Density-matrix conditions for [6]radialene in the Pariser–Parr–Pople model

The molecule is C₁₂H₁₂, with the SMILES C=C1C(=C)C(=C)C(=C)C(=C)C1=C. Its 12 carbons, numbered in that order, have one π orbital each, and the 12 bonds are 1–2–3–4, 5–6, 7–8, 9–10, 11–12, 2–11, 3–5, 5–7, 7–9 and 9–11. The Hamiltonian is H = −t Σ hᵢⱼ + U Σ nᵢ↑nᵢ↓ + Σ Vᵢⱼ(nᵢ − 1)(nⱼ − 1), where hᵢⱼ = Σσ (c†ᵢσ cⱼσ + h.c.) hops along a bond. Here t = 2.4 eV and U = 11.26 eV. The geometry is idealized as flat, with bonds of 1.4 Å, regular rings and radial bonds from the rings. The last sum has each pair of atoms once. At r Å apart, Vᵢⱼ is Ohno's form U/√(1 + (Ur/14.4)²) rounded to 0.01 eV, which at the shortest distances gives 7.59 eV at 1.40 Å, 5.25 eV at 2.425 Å and 4.68 eV at 2.80 Å.

We bound E₀, the lowest energy of this finite lattice model with 12 π electrons and any spin, by minimizing ⟨H⟩ under conditions that every two-electron density matrix obeys. The dual solutions are verified in interval arithmetic.

Bounds are rounded outwards (lower ones down, upper ones up). Gaps, gains and their percentages come from the printed numbers.

The Hückel levels are ±5.794, ±3.883 (twice), ±1.483 (twice) and ±0.994 eV, so 12 free electrons close a shell below a gap of 1.988 eV. The best determinant found, which breaks spin symmetry with |n↑ − n↓| up to 0.42, gives E₀ ≤ −22.936 eV and a Lanczos vector of spin 0 over 853,776 determinants gives E₀ ≤ −24.923 eV, a correlation energy of 1.987 eV.

Averaged over spin rotations and the 12 permutations of the atoms that preserve H, the one- and two-electron density matrices have 532 distinct entries, which fix ⟨H⟩ and are tied by ⟨Σnᵢ⟩ = 12 and ⟨c†c(Σnᵢ − 12)⟩ = 0. Condition D asks for ⟨A†A⟩ ≥ 0 for every combination A of products cc, which gives blocks of 78 singlet and 66 triplet pairs. Alone, it lets all 66 electron pairs take the ground state of two electrons with the one-body terms divided by 11, after the products of charges are expanded. That energy is at least −6.8342 eV for a singlet and −6.7976 eV for a triplet, so E₀ ≥ 316.17 + 66×(−6.8342) = −134.8872 eV. This puts 5.43 electrons in one orbital.

Q does the same for c†c†, and G for c†c less a constant, with 144 charge and 144 spin operators. T1 and T2 ask for ⟨A†A + AA†⟩ ≥ 0 with A made of ccc or of c†cc, in which three-electron terms cancel. Here their terms lie on at most two atoms or on one of the 18 connected triples. Symmetry splits the blocks further.

conditions | largest block | seconds | E₀ ≥ | gap/correlation energy
DQ | 26 | 1.2 | −99.691 | 3763%
DG | 40 | 5.1 | −25.266 | 17%
DQG | 40 | 6.2 | −25.221 | 15%
DQG + T1 | 45 | 7.4 | −25.197 | 14%
DQG + T2 terms within a bond | 40 | 6.4 | −25.221 | 15%
DQG + T2 terms on any two atoms | 112 | 9.4 | −25.171 | 12%
DQG + T1 + T2 | 139 | 16 | −25.117 | 9.8%

The optima found violate the missing conditions by these lowest eigenvalues, for A with a unit vector of coefficients over distinct products of spin orbitals.

optimum | Q (singlet, triplet) | G (charge, spin) | T1 (spin ½, 3/2) | T2 (spin ½, 3/2)
D | −3.1, −3.1 | −19, −27 | −2.9, −1.5 | −13, −12
DQ | imposed | −5.0, −3.7 | −0.50, −0.50 | −5.0, −2.5
DG | −0.035, −0.0083 | imposed | −0.010, −0.0025 | −0.016, −0.0056
DQG | imposed | imposed | −0.0018, −0.00093 | −0.0081, −0.0042
DQG + T1 | imposed | imposed | imposed | −0.0087, −0.0032

A most violated T2 operator at the DQG optimum has 0%, 88% and 12% of its weight on one, two and three atoms. Of the 0.104 eV that T1 and T2 gain together, T1 alone brings 23% and T2 within bonds 0%. Taking one block out of DQG lowers its unrounded bound (in eV) by 52.208 for G's charge block, 0.406 for G's spin block, 0.034 for D's singlets, 0.034 for Q's singlets, 0.005 for D's triplets and 0.005 for Q's triplets. Some of the uncertified optimal moments compare with the symmetry-averaged trial state's as follows.

moment | DQ | DQG | all five | trial state
⟨n₁↑n₁↓⟩ | 0.000 | 0.146 | 0.150 | 0.156
⟨n₂↑n₂↓⟩ | 0.000 | 0.186 | 0.192 | 0.195
⟨h₁₂⟩ | 0.000 | 1.570 | 1.579 | 1.619
⟨h₂₃⟩ | 0.000 | 0.708 | 0.706 | 0.674
⟨S₁·S₂⟩ | 0.000 | −0.384 | −0.379 | −0.386
⟨S₂·S₃⟩ | 0.000 | −0.092 | −0.083 | −0.070
natural occupation 5 | 1.000 | 1.868 | 1.868 | 1.888
natural occupation 6 | 1.000 | 1.818 | 1.827 | 1.856
natural occupation 7 | 1.000 | 0.182 | 0.173 | 0.144
natural occupation 8 | 1.000 | 0.132 | 0.131 | 0.112

As the electron number N varies, the first three rungs give these lower bounds.

N | best determinant | trial spin | E₀ ≤ | DQ | DG | DQG | last gap/correlation energy
10 | −22.537 | 0 | −24.077 | −70.211 | −25.021 | −24.819 | 48%
11 | −24.523 | 1/2 | −26.383 | −86.992 | −27.716 | −27.466 | 58%
12 | −22.936 | 0 | −24.923 | −99.691 | −25.266 | −25.221 | 15%
13 | −13.263 | 1/2 | −15.123 | −75.732 | −16.687 | −16.206 | 58%
14 | −0.017 | 0 | −1.557 | −47.691 | −3.029 | −2.299 | 48%